The best order of 5 unequal ions in a quartic well

5 classical particles move on the x axis: 1 of kind A (charge q = 1, trap energy 0.25x⁴), 1 of kind B (charge q = 3, trap energy 0.75x⁴), 2 of kind C (charge q = 4, trap energy x⁴) and 1 of kind D (charge q = 6, trap energy 1.5x⁴). A pair at distance r adds qq′/r. Find the order in the ground state, and enclose its energy E₀.

Bounds, including the cost of other orders, are rounded outwards (lower ones down, upper ones up), and the closest rival's energy down and its slack up. Percentages come from the printed bounds.

In a fixed order each pair energy is convex in x′ − x, so it lies above its tangent at trial positions, a constant force qq′/r². The particles then decouple. With G the net force on one from the others, minimizing qx⁴/4 − Gx gives E ≥ E_trial − Σ [qx⁴/4 − Gx + ¾(G⁴/q)^(1/3)] for that whole order. Take ADBCC at −2.16, −1.323, −0.21, 0.778, 1.769. For each later particle, a row gives the distance, the pair energy and the force on that particle.
A₁ | 0.837, 7.16846, 8.5645 | 1.95, 1.53846, 0.789 | 2.938, 1.36147, 0.4634 | 3.929, 1.01807, 0.2591
D₂ | 1.113, 16.17251, 14.5306 | 2.101, 11.42313, 5.437 | 3.092, 7.76197, 2.5103
B₃ | 0.988, 12.14575, 12.2933 | 1.979, 6.06367, 3.064
C₄ | 0.991, 16.14531, 16.2919
particle | G | qx³ | slack
A₁ | −10.076 | −10.0777 | 1.0×10⁻⁷
D₂ | −13.9134 | −13.8941 | 5.9×10⁻⁶
B₃ | −0.0377 | −0.0278 | 0.00012
C₄ | 1.9018 | 1.8836 | 2.3×10⁻⁵
C₅ | 22.1253 | 22.1434 | 4.3×10⁻⁶
The rows' pair energies sum to 11.08646 + 35.35761 + 18.20942 + 16.14531, and the trap adds 20.19816. The minimum for ADBCC is therefore in [100.9968, 100.9970].

trial for ADBCC | lower | upper | gap/E₀
equal spacing 1 from −2.2, matched to the equilibrium | 95.7 | 101.8 | 6.0%
equilibrium rounded to 0.1 | 100.44 | 101.09 | 0.64%
equilibrium rounded to 0.01 | 100.952 | 100.998 | 0.046%
equilibrium rounded to 0.001 | 100.99680 | 100.99696 | 0.00016%

The closest rival, ACCBD, taken at −2.19, −1.49, −0.49, 0.5, 1.58, has the unbalanced forces 0.119, −0.182, 0.01, −0.119, 0.336, so it can't go below its energy less its slack, 101.135 − 0.006 = 101.129. Certifying all 30 orders (up to reflection) at their equilibria, in interval arithmetic, took 0.05 s. The table has the lowest 14 and the highest two.
rank | order | spacings | E, at least
1 | ADBCC | 0.84, 1.11, 0.99, 0.99 | 100.99694
2 | ACCBD | 0.70, 1.00, 0.99, 1.08 | 101.134
3 | CCABD | 0.97, 0.70, 0.64, 1.06 | 101.188
4 | CCBAD | 0.98, 0.96, 0.63, 0.81 | 101.228
5 | ACBCD | 0.70, 0.91, 0.98, 1.18 | 101.236
6 | ADCBC | 0.84, 1.22, 0.97, 0.90 | 101.250
7 | ADCCB | 0.84, 1.23, 1.08, 0.90 | 101.327
8 | CBCAD | 0.89, 0.95, 0.72, 0.82 | 101.386
9 | BCACD | 0.88, 0.70, 0.72, 1.17 | 101.416
10 | BCCAD | 0.89, 1.05, 0.72, 0.82 | 101.433
11 | CBACD | 0.88, 0.62, 0.71, 1.16 | 101.438
12 | CACBD | 0.65, 0.67, 0.98, 1.08 | 101.513
13 | ABCCD | 0.62, 0.89, 1.09, 1.19 | 101.571
14 | BDACC | 1.04, 0.88, 0.74, 0.99 | 101.675
29 | BCDAC | 0.90, 1.24, 0.83, 0.68 | 102.61
30 | BACDC | 0.58, 0.67, 1.26, 1.15 | 102.66
The first equilibrium's energy is at most 100.99695. So 100.99694 ≤ E₀ ≤ 100.99695, and the ground state is ADBCC. Any inequivalent order costs at least 0.13 more, about 0.13% of E₀.